Critical couplings of the well r e^(−r) + 12r e^(−3r), from Birman–Schwinger traces

In the continuum in three dimensions, H = −∇² − g v(r) (ħ = 1, mass ½), with v(r) = r e^(−r) + 12r e^(−3r). Bound states with ℓ = 0 appear at couplings g₁ < g₂ < …. Bound the first two from the sums Tₙ = Σⱼ gⱼ⁻ⁿ, then repeat for v multiplied by e^(−r) and for v multiplied by r.

Bounds are rounded outwards (lower ones down, upper ones up). Percentages come from the printed numbers.

At zero energy the reduced radial function obeys f″ = −g v f. Starting from f(∞) = 1, it is regular when the Jost function D(g) = f(0) vanishes. In f = Σ(−g)ⁿfₙ, with f₀ = 1, each fₙ₊₁ is v fₙ integrated twice from infinity. With D = Σ(−g)ⁿdₙ:

v f₀ = r e^(−r) + 12r e^(−3r)
f₁ = (2 + r)e^(−r) + (8/9 + 4r/3)e^(−3r)
d₁ = 2 + 8/9 = 26/9 ≈ 2.888889
v f₁ = (2r + r²)e^(−2r) + (224r/9 + 40r²/3)e^(−4r) + (32r/3 + 16r²)e^(−6r)
f₂ = (7/8 + r + r²/4)e^(−2r) + (157/144 + 43r/18 + 5r²/6)e^(−4r) + (14/81 + 16r/27 + 4r²/9)e^(−6r)
d₂ = 7/8 + 157/144 + 14/81 = 2771/1296 ≈ 2.138117
v f₂ = (7r/8 + r² + r³/4)e^(−3r) + (1669r/144 + 259r²/18 + 23r³/6)e^(−5r) + (4295r/324 + 790r²/27 + 94r³/9)e^(−7r) + (56r/27 + 64r²/9 + 16r³/3)e^(−9r)
f₃ = (53/324 + 65r/216 + r²/6 + r³/36)e^(−3r) + (79429/225000 + 93101r/90000 + 1709r²/2250 + 23r³/150)e^(−5r) + (450143/2722734 + 536807r/777924 + 7222r²/9261 + 94r³/441)e^(−7r) + (848/59049 + 520r/6561 + 32r²/243 + 16r³/243)e^(−9r)
d₃ = 53/324 + 79429/225000 + 450143/2722734 + 848/59049 ≈ 0.6962866
d₄ ≈ 0.1264439, d₅ ≈ 0.01460322

Decimals are shown rounded, and later steps use unrounded values. D is the determinant Π(1 − g/gⱼ) of a positive kernel, so T₁ = d₁, T₂ = d₁T₁ − 2d₂, and so on by Newton's identities:

T₂ = 676/81 − 2771/648 = 293/72 ≈ 4.069444
T₃ = 3809/324 − 36023/5832 + 17275505431133/8270304525000 ≈ 7.668249
T₄ ≈ 22.15272 − 8.700950 + 2.011494 − 0.5057755 ≈ 14.95749
T₅ ≈ 29.35614

Positivity means Tₙ^(−1/n) < g₁ < Tₙ₋₁/Tₙ. By Bonferroni's inequalities, the first zero of D cut off at order n is a lower bound for odd n and an upper one for even n. A validated node count gives 0.5087384 < g₁ < 0.5087385, and brackets give each printed bound's relative error, from the middle of that interval.

n | Tₙ^(−1/n) | Tₙ₋₁/Tₙ | zero at order n
1 | 0.346 (32%) | none | 0.346 (32%)
2 | 0.495 (2.7%) | 0.710 (40%) | none
3 | 0.5071 (0.32%) | 0.531 (4.4%) | 0.5024 (1.2%)
4 | 0.50849 (0.049%) | 0.5127 (0.78%) | 0.50915 (0.081%)
5 | 0.508698 (0.0080%) | 0.50952 (0.15%) | 0.508722 (0.0032%)

Four traces also define a 2×2 Ritz problem, (T₁ − gT₂)(T₃ − gT₄) = (T₂ − gT₃)², or g² − 5.808990g + 2.706025 = 0. Its roots G₁ ≈ 0.510739 and G₂ ≈ 5.2983 give g₁ ≤ 0.5108, 1.9 times closer than T₃/T₄, and g₂ ≤ 5.30. Taking G₂⁻⁴ ≈ 0.00127 out of T₄ raises that trace's bound from 0.508493 to g₁ ≥ 0.508504, which removes 4.5% of its error. Taking G₁⁻² ≈ 3.8336 out of T₂ gives g₂ ≥ 2.05, which is 16% below the node count's g₂ ≈ 2.4423.

For v multiplied by e^(−r):
v f₀ = r e^(−2r) + 12r e^(−4r)
f₁ = (1/4 + r/4)e^(−2r) + (3/8 + 3r/4)e^(−4r)
d₁ = 1/4 + 3/8 = 5/8 = 0.625
v f₁ = (r/4 + r²/4)e^(−4r) + (27r/8 + 15r²/4)e^(−6r) + (9r/2 + 9r²)e^(−8r)
f₂ = (7/512 + r/32 + r²/64)e^(−4r) + (7/144 + 47r/288 + 5r²/48)e^(−6r) + (63/2048 + 9r/64 + 9r²/64)e^(−8r)
d₂ = 7/512 + 7/144 + 63/2048 = 1715/18432 ≈ 0.09304470
d₃ ≈ 0.006051846, d₄ ≈ 0.0002193245
T₂ = 25/64 − 1715/9216 = 1885/9216 ≈ 0.2045356
T₃ = 9425/73728 − 8575/147456 + 100392857/5529600000 ≈ 0.08783734
T₄ ≈ 0.05489834 − 0.01903095 + 0.00378240 − 0.00087730 ≈ 0.03877249
Then g² − 29.15458g + 60.77313 = 0, so 2.25358 ≤ g₁ ≤ 2.2597 and, from T₂, 10.7 ≤ g₂ ≤ 26.9.

For v multiplied by r:
v f₀ = r²e^(−r) + 12r²e^(−3r)
f₁ = (6 + 4r + r²)e^(−r) + (8/9 + 16r/9 + 4r²/3)e^(−3r)
d₁ = 6 + 8/9 = 62/9 ≈ 6.888889
v f₁ = (6r² + 4r³ + r⁴)e^(−2r) + (656r²/9 + 448r³/9 + 40r⁴/3)e^(−4r) + (32r²/3 + 64r³/3 + 16r⁴)e^(−6r)
f₂ = (57/8 + 21r/2 + 27r²/4 + 2r³ + r⁴/4)e^(−2r) + (209/64 + 335r/36 + 799r²/72 + 43r³/9 + 5r⁴/6)e^(−4r) + (38/243 + 56r/81 + 4r²/3 + 32r³/27 + 4r⁴/9)e^(−6r)
d₂ = 57/8 + 209/64 + 38/243 = 164027/15552 ≈ 10.54700
d₃ ≈ 6.907394, d₄ ≈ 2.494101
T₂ = 3844/81 − 164027/7776 = 204997/7776 ≈ 26.36278
T₃ ≈ 181.6103 − 72.65714 + 20.72218 ≈ 129.6753
T₄ ≈ 893.3189 − 278.0484 + 47.58427 − 9.976402 ≈ 652.8784
Then g² − 2.724748g + 0.5008128 = 0, so 0.197831 ≤ g₁ ≤ 0.19823 and, from T₂, 1.04 ≤ g₂ ≤ 2.53.

In these two cases node counts give g₁ ≈ 2.25414 and 0.197864, and g₂ ≈ 12.680 and 1.2243, so g₂/g₁ goes from 4.80 to 5.63 and 6.19. Bargmann's 1/T₁ now falls short of g₁ by 29% and 27%, and T₂^(−1/2) by 1.9% and 1.6%.